Cutting an open chain of 13 sites into fragments: lower bounds in the Hubbard model

The 13 sites have one orbital each, and the 12 bonds are 1–2–…–13. The Hamiltonian is H = −t Σ hᵢⱼ + U Σ nᵢ↑nᵢ↓, where hᵢⱼ = Σσ (c†ᵢσ cⱼσ + h.c.) hops along a bond. Here t = 1 and U = 2, so energies are in units of t.

We bound E₀, the lowest energy of this finite lattice model with 11 electrons, using interacting pieces of at most four sites.

Bounds are rounded outwards (lower ones down, upper ones up, after a tiny safety margin that can shift even round values), unless marked “about”. Gaps and percentages come from the printed numbers.

From above, the best determinant found gives −10.733 and a matrix-product state of bond dimension 200 gives E₀ ≤ −11.520, with a hopping energy of −14.5. For a lower bound, put xᵢ = nᵢ − 1 and qᵢ = xᵢ²/2. Since Σxᵢ = −2, the on-site terms equal 2Σqᵢ − 2, and any multiple μ(Σxᵢ + 2) can be subtracted. If H is cut into pieces, E₀ is at least the sum of their lowest eigenvalues, each taken over all electron numbers N and spins S (Anderson's bound).

Start with the bonds. Each term is shared equally among those of the 12 pieces that contain it. Here μ = −2.4, which leaves a constant of 2.8. Like pieces share a row.

piece | how many | N, S | energy ≥
−h₁₂ + 2q₁ + q₂ + 2.4x₁ + 1.2x₂ | 2 | 1, 1/2 | −2.110
−h₂₃ + q₂ + q₃ + 1.2(x₂ + x₃) | 10 | 1, 1/2 | −1.701

So E₀ ≥ 2.8 − 2×2.110 − 10×1.701 = −18.430. The pieces' ground states disagree: ⟨q₂⟩ is 0.167 in {1, 2} but 0.250 in {2, 3} (the symmetry-averaged trial state has 0.188). Moving a little of a term to the piece where it contributes the higher energy raises the sum.

The next table tunes the shares, then adds a free-electron piece that spans the whole graph (its minimum is −Σ|one-electron levels|), and then lets overlapping pieces trade terms Sᵢ·Sⱼ, xᵢxⱼ and longer hops that cancel in the sum. Each entry has its own tuned μ. A piece that lies inside a larger one is dropped.

pieces | how many | sites in each | equal | tuned | free piece | trades | gap/hopping energy | seconds
bonds | 12 | 2 | −17.14 | −16.96 | −13.92 | −13.92 | 17% | 0.6
stars (a site and its neighbours) | 11 | 3 | −13.52 | −13.12 | −12.84 | −12.44 | 6.3% | 0.5
connected sets of four | 10 | 4 | −13.04 | −12.30 | −12.28 | −12.05 | 3.7% | 0.8

For the connected sets of four, the three steps remove 49%, 1% and 15% of the equal shares' gap. Without the free piece, the tuned bonds do worse than simply dropping U, which gives about −15.31.

Here is a whole certificate on the connected sets of four, with the shares from the column “tuned” rounded. Here μ = −0.8, which leaves a constant of −0.4. Two pieces are left with no terms. Copies are images under the symmetry (1↔13, 2↔12, 3↔11, 4↔10, 5↔9, 6↔8). A piece's slack is its mean in the symmetry-averaged trial state less its bound.

piece | copies | N, S | energy ≥ | slack
−(h₁₂ + h₂₃) − 0.5h₃₄ + 2(q₁ + q₂) + 1.65q₃ + 0.35q₄ + 0.8(x₁ + x₂) + 0.6x₃ + 0.2x₄ | 2 | 3, 1/2 | −2.440 | 0.070
−0.5(h₃₄ + h₅₆) − 0.9h₄₅ + 0.35(q₃ + q₆) + 1.55q₄ + 1.45q₅ + 0.2(x₃ + x₆) + 0.55(x₄ + x₅) | 2 | 3, 1/2 | −1.924 | 0.166
−0.1(h₄₅ + h₆₇) − 0.2h₅₆ + 0.1(q₄ + q₇) + 0.35(q₅ + q₆) + 0.05(x₄ + x₇) + 0.15(x₅ + x₆) | 2 | 3, 1/2 | −0.401 | 0.048
−0.3h₅₆ − 0.55h₆₇ − 0.35h₇₈ + 0.2q₅ + 1.05q₆ + 0.9q₇ + 0.25q₈ + 0.1x₅ + 0.3x₆ + 0.35x₇ + 0.15x₈ | 2 | 4, 0 | −1.204 | 0.126

So E₀ ≥ −0.4 − 2×2.440 − 2×1.924 − 2×0.401 − 2×1.204 = −12.338. The slacks of all copies add up to 0.820, which is this certificate's gap up to rounding, and 40% of that lies in the piece on {3, 4, 5, 6} and its image. The best entry in the table of all the cuts gives −12.05 ≤ E₀ ≤ −11.520.